Ground-state bootstrap of two coupled Kerr oscillators with one-photon driving

Bosonic modes a and b have, with no cut-off on the number of quanta,
  H = a†²a² − a†a + 0.5(a† + a) + 0.5b†²b² − b†b − 3(b† + b) + 0.5(a†b + b†a).
Bound its lowest eigenvalue E₀ on both sides.

Bounds, including derived ones, are rounded outwards (lower ones down, upper ones up). Widths and growth factors come from the printed numbers, and keep two significant digits.

Means are taken in a ground state, averaged over complex conjugation, so they are real. The equations of motion are
  [a, H] = 2a†a² − a + 0.5b + 0.5
  [b, H] = b†b² + 0.5a − b − 3
Stationarity, ⟨[O, H]⟩ = 0, gives
  O = a: 2⟨a†a²⟩ − ⟨a⟩ + 0.5⟨b⟩ + 0.5 = 0
  O = b: ⟨b†b²⟩ + 0.5⟨a⟩ − ⟨b⟩ − 3 = 0
  O = a²: 4⟨a†a³⟩ + ⟨ab⟩ + ⟨a⟩ = 0
  O = a†b: −2⟨a†b†a²⟩ + ⟨b†²ab⟩ + 0.5⟨a†a⟩ − 0.5⟨b†b⟩ − 3⟨a⟩ − 0.5⟨b⟩ = 0
  O = ab: 2⟨a†a²b⟩ + ⟨b†ab²⟩ + 0.5⟨a²⟩ − 2⟨ab⟩ + 0.5⟨b²⟩ − 3⟨a⟩ + 0.5⟨b⟩ = 0
No operator lowers the ground energy, so ⟨O†[H, O]⟩ ≥ 0:
  O = a: −2⟨a†²a²⟩ + ⟨a†a⟩ − 0.5⟨b†a⟩ − 0.5⟨a⟩ ≥ 0
  O = a†: 2⟨a†²a²⟩ + 3⟨a†a⟩ + 0.5⟨b†a⟩ + 0.5⟨a⟩ − 1 ≥ 0
  O = b: −⟨b†²b²⟩ − 0.5⟨b†a⟩ + ⟨b†b⟩ + 3⟨b⟩ ≥ 0
  O = b†: ⟨b†²b²⟩ + 0.5⟨b†a⟩ + ⟨b†b⟩ − 3⟨b⟩ − 1 ≥ 0
  O = a†a: −0.5⟨b†a⟩ − 0.5⟨a⟩ ≥ 0
  O = a†b: 2⟨a†²b†a²b⟩ − ⟨a†b†²ab²⟩ − 0.5⟨a†b†a²⟩ + 4⟨a†b†ab⟩ + 0.5⟨b†²ab⟩ − ⟨b†²b²⟩ + 3⟨a†ab⟩ + 0.5⟨b†ab⟩ − 0.5⟨b†a⟩ + 3⟨b⟩ ≥ 0

For a short certificate, H equals −12.87 + v†Gv, where the positive pivots of G's Gaussian elimination show that it is a sum of squares:
  v = (b†b, a†a, b, a, b†, a†, 1), G = [0.5, 0, 0.4081, 0.0615, −0.4081, −0.0615, −1.639; 0, 1, −0.0757, −0.4154, 0.0757, 0.4154, −1.445; 0.4081, −0.0757, 1.3181, 0.4024, 0, −0.0055, −3.122; 0.0615, −0.4154, 0.4024, 0.6327, 0.0055, 0, 0.3667; −0.4081, 0.0757, 0, 0.0055, 0.4599, 0.0976, 0.5301; −0.0615, 0.4154, −0.0055, 0, 0.0976, 0.2573, −0.2821; −1.639, −1.445, −3.122, 0.3667, 0.5301, −0.2821, 12.1528], pivots ≈ 0.50, 1.0, 0.98, 0.35, 0.0022, 0.0019, 0.030
So E₀ ≥ −12.87.

By themselves, squares O†O with O above degree 2 add nothing, since their leading terms can't cancel. They count in the rows that impose both ⟨O†O⟩ ≥ 0 and ⟨O†[H, O]⟩ ≥ 0. The table has the least and greatest ⟨H⟩ that the constraints allow, for all O up to a degree, from exactly checked semidefinite duals. The width between them is relative to 1.05, the best upper bound's gain over the best coherent state, whose energy is about −11.650.

constraints | free moments | lower | upper | width | seconds
squares only | 37 | −12.6999 | none | — | 0.04
both, degree 2 | 51 | −12.6999 | −12.186 | 0.49 | 0.1
both, degree 3 | 120 | −12.6962819 | −12.696262 | 1.9×10⁻⁵ | 1
both, degree 4 | 228 | −12.69627817 | −12.69627816 | 9.5×10⁻⁹ | 23

A trial state with 30 oscillator states a mode gives E₀ ≤ −12.69627816. With constraints left out at degree 3, each bound's distance from the opposite end of the best interval, [−12.69627817, −12.69627816], grows by the factor in brackets:

restriction | lower | upper
O above degree 2 only annihilates | −12.6985 (×590) | −12.666 (×1900)
O above degree 2 has at most one creation operator | −12.6978 (×410) | −12.6875 (×540)
no O above degree 2 mixes modes | −12.69644 (×43) | −12.6943 (×120)
⟨O†[H, O]⟩ ≥ 0 only to degree 2, stationarity kept | −12.69677 (×130) | −12.6915 (×300)
⟨O†O⟩ only to degree 2 | −12.6985 (×590) | −12.677 (×1200)

With ⟨H⟩ at most the trial state's energy, the constraints bound other means, beside uncertified values.

mean of | certified at degree 3 | an optimum with squares only
a†a | [1.43244, 1.43246] | 1.44
b†b | [3.27151, 3.27153] | 3.27
a†²a² | [1.18801, 1.18805] | 1.19
a† + a | [−2.18754, −2.18752] | −2.18
a†² + a² | [1.63760, 1.63762] | 1.63
a†b + b†a | [−3.97719, −3.97715] | −3.98
a†b† + ab | [−3.70710, −3.70706] | −3.70
a†b†ab | [4.56206, 4.56211] | 4.58

The best coherent state, rounded to a = −1.1 and b = 1.7, gives E₀ ≤ −11.629. The ratio ⟨a†²a²⟩/⟨a†a⟩² is in [0.5789, 0.5791], so the number distribution is narrower than Poisson's. The variance of a + a† is in [0.7171, 0.7173], below the vacuum's 1. The covariance of a†a and b†b is negative, in [−0.12428, −0.12413].